Two electrons in a plane and a fixed charge of −2 in a trap, odd under reflection: a lower bound from the local energy, built term by term

Electrons 1 and 2 move in the xy plane around a fixed centre of charge −2. Their distances from it are a and b, and from each other u, and ∇ acts on the coordinates of both. A harmonic trap of frequency 0.5 pulls both towards the centre. E is the lowest level with orbital angular momentum 0 whose spatial wave function is odd under y → −y. In atomic units
  H = −∇²/2 + V, with V = 2/a + 2/b + 1/u + a²/8 + b²/8.
A large variational calculation gives E ≈ 4.437597 (computed). The task is to prove a lower bound without a basis set.

The configurations are |a − b| ≤ u ≤ a + b. The cosines of the triangle's angles at 1, 2 and the centre are c₁ = (a² + u² − b²)/(2au), c₂ = (b² + u² − a²)/(2bu) and c = (a² + b² − u²)/(2ab). The Cartesian coordinates x₁, y₁, x₂, y₂ are measured from the centre. The lowest state is unique and has no nodes beyond those that its symmetry forces, so it is χ times a function of a, b and u that is symmetric in a and b, where χ = x₁y₂ − y₁x₂. As ∇²χ = 0, ∇²(χf) = χΔf, where Δf = ∇²f + 2∇χ·∇f/χ. Then
  |∇a|² = 1, |∇b|² = 1, |∇u|² = 2, ∇a·∇b = 0, ∇a·∇u = c₁, ∇b·∇u = c₂, Δa = 3/a, Δb = 3/b, Δu = 6/u.

The local energy of φ = χ exp(−S) is
  W = Hφ/φ = V + ΔS/2 − |∇S|²/2.
For any state ψ of this form, integration by parts gives ⟨ψ|H − W|ψ⟩ = ∫|∇ψ − ψ∇φ/φ|²/2 ≥ 0, so E ≥ inf W (Barta's inequality). Here S must be finite inside the region. It may have cusps, but no kink across a surface, which would add a delta function to W. W is concave in the coefficients of S, so optimizing them is a convex problem with one constraint for each configuration, and only a few constraints are active. Adding a multiple of f to S changes W at the rate Δf/2 − ∇S·∇f. It can raise the best bound by at most its coefficient times the sum of these rates, weighted by the active constraints' Lagrange multipliers. Limits are for ε → 0⁺. Where W diverges, the constraint is that its leading coefficient is not negative, and the rates are those of that coefficient. The rates use the printed coefficients. Multipliers and optimized values are only computed. The multipliers add up to 1, apart from those where W diverges, and negligible ones are left out. “Proved” means that W ≥ the bound, with its denominators cleared, was verified rigorously for all configurations by Bernstein subdivision. Proved bounds are rounded down, and the gaps and their percentages come from the bounds and E as printed.

Start with S = α(a + b) + βu + γ(a² + b²), for which
  W = (3α + 4)/(2a) + (3α + 4)/(2b) + (3β + 1)/u + 8γ − β² + a²/8 + b²/8 − (α + 2γa)²/2 − (α + 2γb)²/2 − βc₁(α + 2γa) − βc₂(α + 2γb).
With γ = 0.25, β = −0.14 and α = −0.4, E ≥ 4.272 is proved, which leaves a gap of 0.17 to the computed E.
At the optimum, the active constraints are:
  (1) a = 2.36, b = 2.36, u = 3.57 (98° apart as seen from the centre): multiplier 1
  (2) a = 2/ε, b = 1/ε, u = 1/ε (both far away, in line on the same side of the centre): ε²W → 5/8 − 10γ², multiplier 0.4
Constraint (1) lies on a = b, where
  W = −β²(4b² − u²)/(4b²) + (3α + 4)/b + (3β + 1)/u + 8γ + b²/4 − (α + 0.5βu/b + 2γb)².

Each new term comes from a scan of simple ones, with constants sized from the variational wave function. Every candidate in turn is added, with all the coefficients roughly optimized, and one is picked by how much of the gap it closes, with a penalty for a long Δf. The other candidates shown are sampled afterwards, favouring those that gain, but leaving out any that beat it or nearly tie. Pairs of the candidates shown are tried too, though some may be skipped. A pair is kept only if it looks clearly better than those tried that include the term picked and have no tiny coefficient. The search also tries dropping a term that it added earlier, or changing any constant in it. These tries are reported only when they are adopted.

Round 1. About 120 candidates are tried for a term δf, including these:
  f = (a − b)²/(10 + u), Δf = 6(a − b)/(a(10 + u)) − 6(a − b)/(b(10 + u)) + 4/(10 + u) − 6(a − b)²/(u(10 + u)²) + 4(a − b)(c₂ − c₁)/(10 + u)² + 4(a − b)²/(10 + u)³.
  f = ln(10 + a − b + u) + ln(10 − a + b + u).
  f = ab/(a + b), Δf = 3a/(b(a + b)) + 3b/(a(a + b)) − 5a/(a + b)² − 5b/(a + b)² + 4ab/(a + b)³.
  f = ln(10 + u), Δf = 6/(u(10 + u)) − 2/(10 + u)².
  f = ln(20 + a²) + ln(20 + b²), Δf = 8/(20 + a²) − 4a²/(20 + a²)² + 8/(20 + b²) − 4b²/(20 + b²)².
The rates are left out, because not all their weighted sums are reliable.
With all the coefficients optimized again:
  f | best δ | bound
  (a − b)²/(10 + u) | 0.43 | 4.342
  ln(10 + a − b + u) + ln(10 − a + b + u) | −3.0 | 4.334
  ab/(a + b) | −0.70 | 4.352
  ln(10 + u) | −4.8 | 4.303
  ln(20 + a²) + ln(20 + b²) | 2.7 | 4.390
Keep ln(20 + a²) + ln(20 + b²), so that S = α(a + b) + βu + γ(a² + b²) + δ(ln(20 + a²) + ln(20 + b²)).
With δ = 2.7, γ = 0.25, β = −0.13 and α = −0.98, E ≥ 4.388 is proved, which leaves a gap of 0.050.
At the optimum, the active constraints are:
  (1) a = 3.02, b = 3.02, u = 3.62 (74° apart as seen from the centre): multiplier 0.53
  (2) a = 2.385, b = 1.425, u = 3.81 (in line on opposite sides of the centre): multiplier 0.47
  (3) a = 2/ε, b = 1/ε, u = 1/ε (both far away, in line on the same side of the centre): ε²W → 5/8 − 10γ², multiplier 0.06

Round 2. About 120 candidates are tried for a term ηf, including these:
  f = ln(20 + a + u) + ln(20 + b + u), Δf = 3/(a(20 + a + u)) + 6/(u(20 + a + u)) − (3 + 2c₁)/(20 + a + u)² + 3/(b(20 + b + u)) + 6/(u(20 + b + u)) − (3 + 2c₂)/(20 + b + u)².
  f = ln(100 + a² + b² + u²), Δf = 4(800 + 7a² + 7b² + 4u²)/(100 + a² + b² + u²)².
  f = (b − u)³/(1 + a)² + (a − u)³/(1 + b)².
  f = ln(3 + a − b + u) + ln(3 − a + b + u), Δf = 3/(a(3 + a − b + u)) − 3/(b(3 + a − b + u)) + 6/(u(3 + a − b + u)) − 2(2 + c₁ − c₂)/(3 + a − b + u)² − 3/(a(3 − a + b + u)) + 3/(b(3 − a + b + u)) + 6/(u(3 − a + b + u)) − 2(2 − c₁ + c₂)/(3 − a + b + u)².
  f = (a − b)²/(5 + a + b), Δf = 6(a − b)/(a(5 + a + b)) − 6(a − b)/(b(5 + a + b)) + 4/(5 + a + b) − 3(a − b)²/(a(5 + a + b)²) − 3(a − b)²/(b(5 + a + b)²) + 4(a − b)²/(5 + a + b)³.
With all the coefficients optimized again:
  f | rates at (1), (2), (3) | weighted sum | best η | bound
  ln(20 + a + u) + ln(20 + b + u) | −0.061, 0.057, 0 | −0.0055 | −4.8 | 4.403
  ln(100 + a² + b² + u²) | −0.037, 0.067, 0 | 0.012 | 1.7 | 4.404
  (b − u)³/(1 + a)² + (a − u)³/(1 + b)² | −0.41, 1.4, 0 | 0.44 | 0.0054 | 4.391
  ln(3 + a − b + u) + ln(3 − a + b + u) | −0.16, 0.028, 0 | −0.072 | −0.42 | 4.415
  (a − b)²/(5 + a + b) | 0.18, −0.014, 0 | 0.089 | 0.050 | 4.391
Keep ln(3 + a − b + u) + ln(3 − a + b + u), so that S = α(a + b) + βu + γ(a² + b²) + δ(ln(20 + a²) + ln(20 + b²)) + η(ln(3 + a − b + u) + ln(3 − a + b + u)).
With η = −0.42, δ = 2.3, γ = 0.25, β = −0.03 and α = −0.89, E ≥ 4.414 is proved, which leaves a gap of 0.024.
At the optimum, the active constraints are:
  (1) a = 2.92, b = 1.47, u = 4.39 (in line on opposite sides of the centre): multiplier 0.54
  (2) a = 2.79, b = 2.79, u = 3.54 (79° apart as seen from the centre): multiplier 0.35
  (3) a = 3.84, b = 2.24, u = 1.6 (in line on the same side of the centre): multiplier 0.11
  (4) a = 2/ε, b = 1/ε, u = 1/ε (both far away, in line on the same side of the centre): ε²W → 5/8 − 10γ², multiplier 0.047

Round 3. About 120 candidates are tried for a term ζf, including these:
  f = (a − u)²/(5 + a + u)³ + (b − u)²/(5 + b + u)³.
  f = ab/(30 + a + b + u), Δf = 3a/(b(30 + a + b + u)) + 3b/(a(30 + a + b + u)) − a(5 + 2c₂)/(30 + a + b + u)² − 6ab/(u(30 + a + b + u)²) − b(5 + 2c₁)/(30 + a + b + u)² + 4ab(2 + c₁ + c₂)/(30 + a + b + u)³.
  f = ln(10 + a² + b² + u²), Δf = 4(80 + 7a² + 7b² + 4u²)/(10 + a² + b² + u²)².
  f = ln(2 + a + b), Δf = 3/(a(2 + a + b)) + 3/(b(2 + a + b)) − 2/(2 + a + b)².
  f = au/(30 + a + b + u) + bu/(30 + a + b + u).
  f = u²/(30 + a + b + u), Δf = 16/(30 + a + b + u) − 3u²/(a(30 + a + b + u)²) − 3u²/(b(30 + a + b + u)²) − 2u(7 + 2c₁ + 2c₂)/(30 + a + b + u)² + 4u²(2 + c₁ + c₂)/(30 + a + b + u)³.
  f = 1/(20 + a + u) + 1/(20 + b + u), Δf = −3/(a(20 + a + u)²) − 6/(u(20 + a + u)²) + 2(3 + 2c₁)/(20 + a + u)³ − 3/(b(20 + b + u)²) − 6/(u(20 + b + u)²) + 2(3 + 2c₂)/(20 + b + u)³.
With all the coefficients optimized again:
  f | rates at (1), (2), (3), (4) | weighted sum | best ζ | bound
  (a − u)²/(5 + a + u)³ + (b − u)²/(5 + b + u)³ | −0.0052, 0.0026, −0.0012, 0 | −0.0020 | −4.2 | 4.4175
  ab/(30 + a + b + u) | 0.057, −0.048, −0.076, 0 | 0.0056 | 0.096 | 4.4151
  ln(10 + a² + b² + u²) | −0.038, −0.093, −0.057, 0 | −0.059 | −0.17 | 4.4233
  ln(2 + a + b) | 0.0756, −0.104, −0.154, 0 | −0.013 | −0.38 | 4.4177
  au/(30 + a + b + u) + bu/(30 + a + b + u) | 0.074, −0.044, 0.15, 0 | 0.041 | 0.30 | 4.4216
  u²/(30 + a + b + u) | −0.022, 0.032, 0.16, 0 | 0.017 | 0.15 | 4.4160
  1/(20 + a + u) + 1/(20 + b + u) | 0.00012, 0.0016, −0.0022, 0 | 0.00038 | 26 | 4.4221
Keep ln(10 + a² + b² + u²), so that S = α(a + b) + βu + γ(a² + b²) + δ(ln(20 + a²) + ln(20 + b²)) + η(ln(3 + a − b + u) + ln(3 − a + b + u)) + ζ ln(10 + a² + b² + u²).
With ζ = −0.17, η = −0.47, δ = 2.46, γ = 0.25, β = 0.019 and α = −0.901, E ≥ 4.423 is proved, which leaves a gap of 0.015.

So far, S = −0.901(a + b) + 0.019u + 0.25(a² + b²) + 2.46(ln(20 + a²) + ln(20 + b²)) − 0.47(ln(3 + a − b + u) + ln(3 − a + b + u)) − 0.17 ln(10 + a² + b² + u²)
gives E ≥ 4.423. The gap is 8.8% of the first one. Optimized, all the terms give 4.4233, and leaving out one that was added earlier would give:
  without ln(20 + a²) + ln(20 + b²): 4.335
  without ln(3 + a − b + u) + ln(3 − a + b + u): 4.390

The search went further. Those steps are left out, as each gained little or was not proved, but they did lead to a better bound. The best one proved is E ≥ 4.4258, which leaves a gap of 0.012, and comes from
  S = −0.893(a + b) + 0.035u + 0.25(a² + b²) + 2.44(ln(20 + a²) + ln(20 + b²)) − 0.53(ln(3 + a − b + u) + ln(3 − a + b + u)) − 0.184 ln(10 + a² + b² + u²) − 0.03(a − b)²/(1 + u)² + 0.002 ln(1 + (a − b)²).